Bounds on the magnetization curve of the spin-1/2 Heisenberg antiferromagnet on the frustrated bilayer J₁–J₂ square lattice, J = (1/2, 1/2, 1, 1/2, 1/2)

Spins 1/2 sit on the infinite frustrated bilayer J₁–J₂ square lattice. Its 2D cell has two sites (A1, A2), and A1(1,0) is A1 shifted by (1,0) cells. Each cell's 17 bonds form five symmetry classes:
class 1, J₁ = 1/2: A1–A1(1,0), A1–A1(0,1), A2–A2(1,0), A2–A2(0,1) (in a layer, making separate nets)
class 2, J₂ = 1/2: A1–A1(1,1), A1–A1(1,−1), A2–A2(1,1), A2–A2(1,−1) (in a layer, making separate nets)
class 3, J₃ = 1: A1–A2 (rungs, making dimers)
class 4, J₄ = 1/2: A1–A2(1,0), A1–A2(−1,0), A1–A2(0,1), A1–A2(0,−1) (diagonals between the layers, making separate nets)
class 5, J₅ = 1/2: A1–A2(1,1), A1–A2(1,−1), A1–A2(−1,1), A1–A2(−1,−1) (diagonals between the layers, making separate nets)
H = Σ J Sᵢ·Sⱼ − h Σ Sᶻᵢ counts each bond once, with ħ = 1. Bound the ground-state energy per site e at every h ≥ 0, and the field h* at which all spins become polarized.

Decimal bounds and ranges are rounded outwards (lower ends down, upper ends up). Gaps come from the rounded bounds.

Let c₁, c₂, c₃, c₄, c₅ be the mean of ⟨S·S⟩ over each class, and m that of ⟨Sᶻ⟩. Then e = c₁ + c₂ + (1/2)c₃ + c₄ + c₅ − hm. A piece with total spin T has Tᶻ ≤ T, so any rising line under its levels, plotted against T, is an operator inequality in Tᶻ. Averaged over the piece's symmetry copies, it holds for these means in any state. S₁, S₂, … are a piece's spins as listed, and a sum of spins shares its letter with its quantum number.

The bond A1–A1(1,0) has levels −3/4, 1/4 at T = 0, 1, so c₁ ≥ max[−3/4, 2m − 3/4].
The bond A1–A1(1,1) likewise gives c₂ ≥ max[−3/4, 2m − 3/4].
The bond A1–A2 likewise gives c₃ ≥ max[−3/4, 2m − 3/4].
The bond A1–A2(1,0) likewise gives c₄ ≥ max[−3/4, 2m − 3/4].
The bond A1–A2(1,1) likewise gives c₅ ≥ max[−3/4, 2m − 3/4].
(a) On the 6-site simplex {A1, A2, A2(1,0), A2(0,−1), A1(1,−1), A2(1,−1)}, T = S₁+…+S₆ gives (the sum of all pairs' products among S₁, S₂, S₃, S₄, S₅, S₆) = (1/2)T(T+1) − 9/4. Its lowest level for each T is −9/4, −5/4, 3/4, 15/4 at T = 0, 1, 2, 3, and Tᶻ averages to 6m. So
  4c₁ + 3c₂ + 2c₃ + 4c₄ + 2c₅ ≥ max[−9/4, 6m − 9/4, 12m − 13/4, 18m − 21/4].
(b) On the eight-arm star {A1, A1(1,1), A1(1,−1), A1(−1,1), A1(−1,−1), A2(1,1), A2(1,−1), A2(−1,1), A2(−1,−1)}, K = S₂+…+S₉ and T = S₁+K give S₁·K = (1/2)T(T+1) − (1/2)K(K+1) − 3/8. Its lowest level for each T is −1, −3/2, −2, −5/2, 2 at T = 1/2, 3/2, 5/2, 7/2, 9/2, and Tᶻ averages to 9m. So
  4c₂ + 4c₅ ≥ max[−5/2, (81/2)m − 73/4].

Minimizing e under these, with c₁ ≤ 1/4, c₂ ≤ 1/4, c₃ ≤ 1/4, c₄ ≤ 1/4, c₅ ≤ 1/4 and |m| ≤ 1/2, gives a broken line:
h | optimal c₁, c₂, c₃, c₄, c₅ | optimal m | e ≥
0 to 2 | 1/4, 1/8, 1/4, −21/32, −3/4 | 0 | −29/32
2 to 7/2 | 1/4, −5/24, 1/4, −31/96, −5/12 | 1/6 | −55/96 − (1/6)h
7/2 to 9/2 | 1/4, −5/16, 1/4, −9/64, −5/16 | 7/32 | −25/64 − (7/32)h
9/2 to 6 | 1/4, −1/12, 1/4, −1/12, −1/12 | 1/3 | 1/8 − (1/3)h
above 6 | 1/4, 1/4, 1/4, 1/4, 1/4 | 1/2 | 9/8 − (1/2)h
As e is concave in h, and its slope is at least −1/2, only the corners need proof, each by a positive combination of the inequalities:
  h = 0: e = (1/4)c₅ + (1/4)(4c₁ + 3c₂ + 2c₃ + 4c₄ + 2c₅) + (1/4)(c₂ + c₅) ≥ −3/16 − 9/16 − 5/32 = −29/32
  h = 2: e = (1/4)(c₅ − 2m) + (1/4)(4c₁ + 3c₂ + 2c₃ + 4c₄ + 2c₅ − 6m) + (1/4)(c₂ + c₅) ≥ −3/16 − 9/16 − 5/32 = −29/32
  h = 7/2: e = (1/4)(c₅ − 2m) + (1/4)(4c₁ + 3c₂ + 2c₃ + 4c₄ + 2c₅ − 12m) + (1/4)(c₂ + c₅) ≥ −3/16 − 13/16 − 5/32 = −37/32
  h = 9/2: e = (1/4)(c₂ − 2m) + (1/2)(c₅ − 2m) + (1/4)(4c₁ + 3c₂ + 2c₃ + 4c₄ + 2c₅ − 12m) ≥ −3/16 − 3/8 − 13/16 = −11/8
  h = 6: e = (1/4)(c₂ − 2m) + (1/2)(c₅ − 2m) + (1/4)(4c₁ + 3c₂ + 2c₃ + 4c₄ + 2c₅ − 18m) ≥ −3/16 − 3/8 − 21/16 = −15/8

Trial states give upper bounds. In the cone state the spins have azimuth 0° at A1, 0° at A2, advancing by 0° and 180° per cell along the axes, and one polar angle θ. So e ≤ −(3/8) sin²θ + (9/8) cos²θ − (1/2)h cos θ, which is least at cos θ = (1/6)h, up to 1.
State 1 has each class-3 bond at its lowest level with T = Tᶻ = 0: c₁ = 0, c₂ = 0, c₃ = −3/4, c₄ = 0, c₅ = 0 and m = 0, so e ≤ −3/8.
State 2 has all spins up: c₁ = 1/4, c₂ = 1/4, c₃ = 1/4, c₄ = 1/4, c₅ = 1/4 and m = 1/2, so e ≤ 9/8 − (1/2)h.

The pieces are added one at a time below. Gaps are relative to 0.375, the size of the trial energy at h = 0. The last column is what the inequalities allow once e is at most the trial energy, before that is rounded.
h | e ≥ from bonds | with (a) | with (b) | e ≤ | gap | m over its saturated value
0 | −3.375 | −1.125 | −0.907 | −0.375 (state 1) | 142% | ≤ 0.45
1 | −3.375 | −1.125 | −0.907 | −0.416 (cone) | 131% | ≤ 0.55
2 | −3.375 | −1.125 | −0.907 | −0.541 (cone) | 98% | ≤ 0.67
3 | −3.375 | −1.125 | −1.073 | −0.750 (cone) | 86% | ≤ 0.75
4 | −3.375 | −1.292 | −1.266 | −1.041 (cone) | 60% | 0.13 to 0.84
5 | −3.375 | −1.542 | −1.542 | −1.416 (cone) | 34% | 0.34 to 0.92

Above h = 6 the lower bound equals the polarized state's energy, so h* ≤ 6. The cone is lower than that state up to h = 6. So h* = 6 exactly.